A lower bound from overlapping impurity models for a C₁₂H₁₀ anion with one square and one hexagon in the Hubbard model

The neutral parent is C₁₂H₁₀, with the SMILES C=CC=C1C=C2C=CC2=CC1=C. Its 12 carbons, numbered in that order, have one π orbital each, and the 13 bonds are 1–2–…–12, 4–11 and 6–9. The Hamiltonian is H = −t Σ hᵢⱼ + U Σ nᵢ↑nᵢ↓, where hᵢⱼ = Σσ (c†ᵢσ cⱼσ + h.c.) hops along a bond. Here t = 1 and U = 2, so energies are in units of t.

We bound E₀, the lowest energy of this finite lattice model with 13 π electrons, by writing H as small impurity models plus free electrons.

Bounds are rounded outwards (lower ones down, upper ones up). Gaps and their percentages come from the printed numbers.

The Hückel levels are ±2.425, ±1.886, ±1.436, ±1.099, ±0.439 and ±0.315, so 13 free electrons leave an open shell, with one in the orbital at 0.315. The best determinant found gives −8.028 and a Lanczos vector of spin 1/2 over 731,808 determinants gives E₀ ≤ −8.774. The difference, 0.746, serves as the correlation energy.

Let P be the spin-summed density matrix of free electrons at a temperature τ. For τ = 0.5, the best of seven tried for single atoms, the chemical potential is 0.21 and the occupations, each rounded from its full value, are 1.99, 1.97, 1.93, 1.86, 1.57, 1.48, 0.89, 0.77, 0.29, 0.16, 0.07 and 0.02. In P, atom i is tied to just one other orbital, its bath fᵢ ∝ Σ Pᵢⱼcⱼ over j ≠ i. Since 2n↑n↓ = (n − 1)² + (n − 1), we take from H, for each atom, the two-orbital piece (nᵢ − 1)² − vΣσ(c†ᵢσfᵢσ + h.c.) + a(nᵢ − 1) + b(Σσ f†ᵢσfᵢσ − 1), with fᵢ normalized. What remains has no interaction, and the lowest energies of all the parts add up to a lower bound, although the fᵢ overlap. A piece's lowest energy is taken over all electron numbers. Below, fᵢ is row i of 100P, rounded and without its smallest entries; v, a and b are tuned; and the slack is the piece's mean in the trial state less its bound.

atom | fᵢ ∝ | v | a | b | energy ≥ | slack
1 | 64c₂ − 9c₄ − 6c₃ | 0.33 | −0.58 | −0.2 | −0.3504 | 0.088
2 | 64c₁ + 55c₃ − 8c₅ − 6c₁₁ − 3c₄ | 0.66 | −0.47 | −0.32 | −0.9154 | 0.053
3 | 55c₂ + 50c₄ − 8c₁₂ − 7c₆ − 6c₁ − 5c₁₀ − 4c₅ + 4c₈ | 0.4 | −0.59 | −0.27 | −0.4604 | 0.106
4 | 51c₅ + 50c₃ + 43c₁₁ − 10c₉ − 9c₁ − 4c₇ − 4c₁₂ − 3c₂ − 3c₆ + 3c₈ | 0.52 | −0.51 | −0.29 | −0.6623 | 0.081
5 | 54c₆ + 51c₄ − 14c₈ − 12c₁₀ − 8c₂ − 7c₁₂ − 4c₃ − 3c₇ | 0.47 | −0.46 | −0.22 | −0.5746 | 0.078
6 | 54c₅ + 44c₇ + 38c₉ − 10c₁₁ − 7c₃ − 7c₈ − 3c₄ | 0.44 | −0.56 | −0.32 | −0.5219 | 0.104
7 | 53c₈ + 44c₆ − 14c₁₀ − 6c₉ + 5c₁₂ − 4c₄ − 3c₅ + 3c₁₁ | 0.34 | −0.5 | −0.22 | −0.3562 | 0.116
8 | 53c₇ + 44c₉ − 14c₅ − 7c₆ + 4c₃ + 3c₄ − 3c₁₀ − 3c₁₁ | 0.33 | −0.51 | −0.21 | −0.3418 | 0.112
9 | 55c₁₀ + 44c₈ + 38c₆ − 10c₄ − 8c₁₂ − 6c₇ − 3c₁₁ | 0.44 | −0.52 | −0.33 | −0.5231 | 0.114
10 | 55c₉ + 50c₁₁ − 14c₇ − 12c₅ − 5c₃ − 5c₁₂ − 3c₈ | 0.43 | −0.49 | −0.29 | −0.5015 | 0.096
11 | 58c₁₂ + 50c₁₀ + 43c₄ − 10c₆ − 6c₂ + 3c₇ − 3c₈ − 3c₉ | 0.63 | −0.49 | −0.37 | −0.8581 | 0.070
12 | 58c₁₁ − 8c₃ − 8c₉ − 7c₅ + 5c₇ − 5c₁₀ − 4c₄ | 0.29 | −0.57 | −0.17 | −0.2889 | 0.093

The 12 pieces add up to at least −6.3546. H's one-body matrix less theirs has eigenvalues e = −0.506, 0.058, 0.447, 0.645, 0.670, 0.674, 0.676, 0.677, 0.930, 1.217, 1.682 and 2.289, and the remainder is Σ e(n − 1) over those orbitals, plus (U/2)(13 − 12) = 1. With 13 electrons Σ e(n − 1) is at least −4.807, so E₀ ≥ 1 − 4.807 − 6.3546 = −10.1616. The 12 pieces' slacks add up to 1.111, which is 80% of the 1.3876 between this and the upper bound.

With P unrounded, τ sets how far the baths reach. A piece can also be a bond with its baths (orthogonalized to it and each other), any one-body terms and tuned shares of U. Each bound is found and verified in about 0.2 s for atoms and 1.1 s for bonds, and gaps are shares of the correlation energy.

τ | neighbours' share of Σ Pᵢⱼ², i ≠ j | E₀ ≥ from 12 atoms | gap | E₀ ≥ from 13 bonds | gap
0.1 | 86% | −10.391 | 217% | −9.444 | 90%
0.2 | 89% | −10.314 | 206% | −9.416 | 86%
0.3 | 92% | −10.210 | 192% | −9.391 | 83%
0.5 | 96% | −10.154 | 185% | −9.354 | 78%
0.7 | 98% | −10.221 | 194% | −9.347 | 77%
1 | 99% | −10.350 | 211% | −9.371 | 80%
2 | 99.9% | −10.497 | 231% | −9.445 | 90%

Without baths, the bounds and gaps are −12.887 (551%) for atoms, −11.544 (371%) for bonds, −10.500 (231%) for triples and −9.704 (125%) for connected sets of four. At best, −9.347 ≤ E₀ ≤ −8.774. At other U, the best of those temperatures give:

U | best determinant | E₀ ≤ | τ | E₀ ≥ from atoms | gap | τ | E₀ ≥ from bonds | gap
0.5 | −13.138 | −13.192 | 0.1 | −13.445 | 469% | 0.1 | −13.297 | 194%
1 | −11.398 | −11.612 | 0.2 | −12.240 | 293% | 0.1 | −11.879 | 125%
4 | −2.745 | −4.213 | 1 | −6.513 | 157% | 1 | −5.152 | 64%
8 | 3.795 | 2.263 | 2 | −0.794 | 200% | 2 | 0.836 | 93%